Contact forces on a line: energy bounds for AAAABC with masses 1 : 1 : 4

Particles on a continuous line, at zero total momentum, have H = Σpᵢ²/2mᵢ − Σgᵢⱼ δ(xᵢ − xⱼ), with ħ = 1, masses m_A = 1, m_B = 1 and m_C = 4, and couplings g_AA = 1, g_AB = 3, g_AC = 2 and g_BC = 3. Like particles are bosons. Bound the bottom E of the spectrum of AAAABC, and test its stability.

Bounds given as decimals are rounded outwards (lower ones down, upper ones up), and decimal values of ε down. Percentages come from the printed numbers.

Pairs. If the kinetic energy is shared out as Σaᵢⱼpᵢⱼ², with pᵢⱼ conjugate to xᵢ − xⱼ, each attractive pair contributes at least −g²/4a. With μ the reduced mass, the naive a = 1/(10μ) drops the pairs' overall motion, and Hall and Post's a = (mᵢ + mⱼ)/(2μΣm) does not. Their optimized version also mixes spectators' momenta into each pᵢⱼ (particles are numbered alphabetically). Percentages are gaps to the best upper bound, relative to its size.
The attractive pairs AA, AB, AC and BC get a = (1/5, 1/5, 1/8, 1/8) and E ≥ 6 × (−5/4) + 4 × (−45/4) + 4 × (−8) − 18 = −205/2 (143%), or a = (2/9, 2/9, 25/72, 25/72) and E ≥ 6 × (−9/8) + 4 × (−81/8) + 4 × (−72/25) − 162/25 = −261/4 (55%). With p₁₂ = (p₁ − p₂)/2, p₁₅ = (p₁ − p₅)/2 − (1/7)(p₂ + p₃ + p₄) − (1/8)p₆, p₁₆ = (p₁ − p₆)/2 − (13/46)(p₂ + p₃ + p₄) − (6/23)p₅ and p₅₆ = (p₅ − p₆)/2 − (5/32)(p₁ + p₂ + p₃ + p₄), the shares can be a = (0.16718, 0.42147, 0.25901, 0.32867), rounded down, and E ≥ −52.62 (25%).

Orderings. Cut space into the orderings of the particles, and split each contact's g into shares y and y′ for the two orderings that meet there. In one ordering, give the particles numbers u that step up by y from left to right. Completing the squares |∂ᵢΨ + 2mᵢuᵢΨ|², with Σmu shifted to 0, absorbs those shares and leaves the energy ε = −2[Σmu² − (Σmu)²/Σm], so E ≥ min ε. One choice is y = g/2. Another is Barta's, 2mᵢuᵢ = −∂ᵢ ln ψ for ψ = exp(−Σκᵢⱼ|xᵢ − xⱼ|) with κ = μg, and then ε is ψ's local energy. Mirror images are counted together.
Here κ = 1/2 (AA), 3/2 (AB), 8/5 (AC) and 12/5 (BC).
ordering | ε for y = g/2 | 2mu from ψ | its ε
AAAABC | −59 | −23/5, −18/5, −13/5, −8/5, 18/5, 44/5 | −947/25
AAAACB | −223/9 | −23/5, −18/5, −13/5, −8/5, 4, 42/5 | −59
AAABAC | −655/9 | −23/5, −18/5, −13/5, 3/5, 7/5, 44/5 | −782/25
AAABCA | −487/9 | −23/5, −18/5, −13/5, 3/5, 28/5, 23/5 | −878/25
AAACAB | −259/9 | −23/5, −18/5, −13/5, 4/5, 8/5, 42/5 | −1427/25
AAACBA | −37 | −23/5, −18/5, −13/5, 4/5, 27/5, 23/5 | −1142/25
AABAAC | −65 | −23/5, −18/5, −12/5, 2/5, 7/5, 44/5 | −767/25
AABACA | −559/9 | −23/5, −18/5, −12/5, 2/5, 28/5, 23/5 | −863/25
AABCAA | −421/9 | −23/5, −18/5, −12/5, 12/5, 18/5, 23/5 | −943/25
AACAAB | −29 | −23/5, −18/5, −12/5, 3/5, 8/5, 42/5 | −1363/25
AACABA | −427/9 | −23/5, −18/5, −12/5, 3/5, 27/5, 23/5 | −1078/25
ABAAAC | −463/9 | −23/5, −27/5, −3/5, 2/5, 7/5, 44/5 | −902/25
ABAACA | −49 | −23/5, −27/5, −3/5, 2/5, 28/5, 23/5 | −998/25
ACAAAB | −271/9 | −23/5, −28/5, −2/5, 3/5, 8/5, 42/5 | −1283/25
BAAAAC | −289/9 | −42/5, −8/5, −3/5, 2/5, 7/5, 44/5 | −1187/25
Halving is limited by AAABAC, where u = (0, 1/2, 1, 5/2, 4, 5) and E ≥ −2[247/2 − 28²/9] = −655/9 (73%). Barta's choice is limited by AAAACB, and gives E ≥ −59 (40%).

Best shares. Maximizing min ε, with y + y′ ≥ g at each contact, is a convex problem, whose solution is rounded here. The last column compares its multipliers with the orderings' probabilities in the best one-term trial state, each rounded so that they add up to 1.
ordering | y | ε | probability
AAAABC | 0.5, 0.5, 0.5, 1.96, 0.35 | −42.43 | 0.035 / 0.040
AAAACB | 0.5, 0.5, 0.5, 1.26, 2.65 | −42.41 | 0.060 / 0.053
AAABAC | 0.5, 0.5, 1.38, 1.04, 0.49 | −42.59 | 0.037 / 0.044
AAABCA | 0.5, 0.5, 1.44, 0.93, 1.51 | −42.39 | 0.084 / 0.089
AAACAB | 0.5, 0.5, 1.26, 0.74, 2.59 | −42.54 | 0.078 / 0.066
AAACBA | 0.5, 0.5, 1.37, 2.07, 0.41 | −42.61 | 0.105 / 0.101
AABAAC | 0.5, 0.8, 1.62, 0.5, 0.56 | −42.41 | 0.036 / 0.044
AABACA | 0.5, 0.86, 1.56, 0.56, 1.44 | −42.57 | 0.083 / 0.089
AABCAA | 0.5, 0.93, 1.5, 1.44, 0.5 | −42.47 | 0.113 / 0.117
AACAAB | 0.5, 1.28, 0.74, 0.5, 2.66 | −42.44 | 0.077 / 0.066
AACABA | 0.5, 1.36, 0.63, 2.07, 0.34 | −42.28 | 0.103 / 0.101
ABAAAC | 0.24, 2.2, 0.5, 0.5, 0.62 | −42.61 | 0.033 / 0.038
ABAACA | 0.29, 2.14, 0.5, 0.64, 1.38 | −42.56 | 0.075 / 0.077
ACAAAB | 1.32, 0.72, 0.5, 0.5, 2.71 | −42.48 | 0.056 / 0.050
BAAAAC | 2.76, 0.5, 0.5, 0.5, 0.68 | −42.42 | 0.025 / 0.025
So E ≥ −42.61, and with six decimals in y, E ≥ −42.48 (0.90%, 0.1 s).

Upper bounds. The state exp(−Σ c × gap between neighbours) is continuous if each rate c depends only on the two groups that the gap separates, and an ordering then has weight Π1/c, as does its mirror image.
Barta's ψ has c = 23/5 (A|AAABC), 42/5 (B|AAAAC), 44/5 (C|AAAAB), 41/5 (AA|AABC), 10 (AB|AAAC), 51/5 (AC|AAAB), 62/5 (BC|AAAA), 54/5 (AAA|ABC) and 53/5 (AAB|AAC), and the weighted mean of its ε gives E ≤ −41.61. Rates (4.8, 7.4, 9.8, 8.4, 9.7, 11, 12, 11, 11) give −42.00, and a sum of six such terms gives −42.10 (11 s).

Result. The same method bounds the fragments, whose energies are the break-up thresholds. For the whole cluster, −42.48 ≤ E ≤ −42.10. The thresholds obey E(AAABC) ≥ −29.16, E(AABC) + E(AA) ≥ −18.65, E(AAAAB) ≥ −17.79 and E(AAAAC) ≥ −13.58, and the rest are no lower than the last, so AAAABC is stable by at least 12.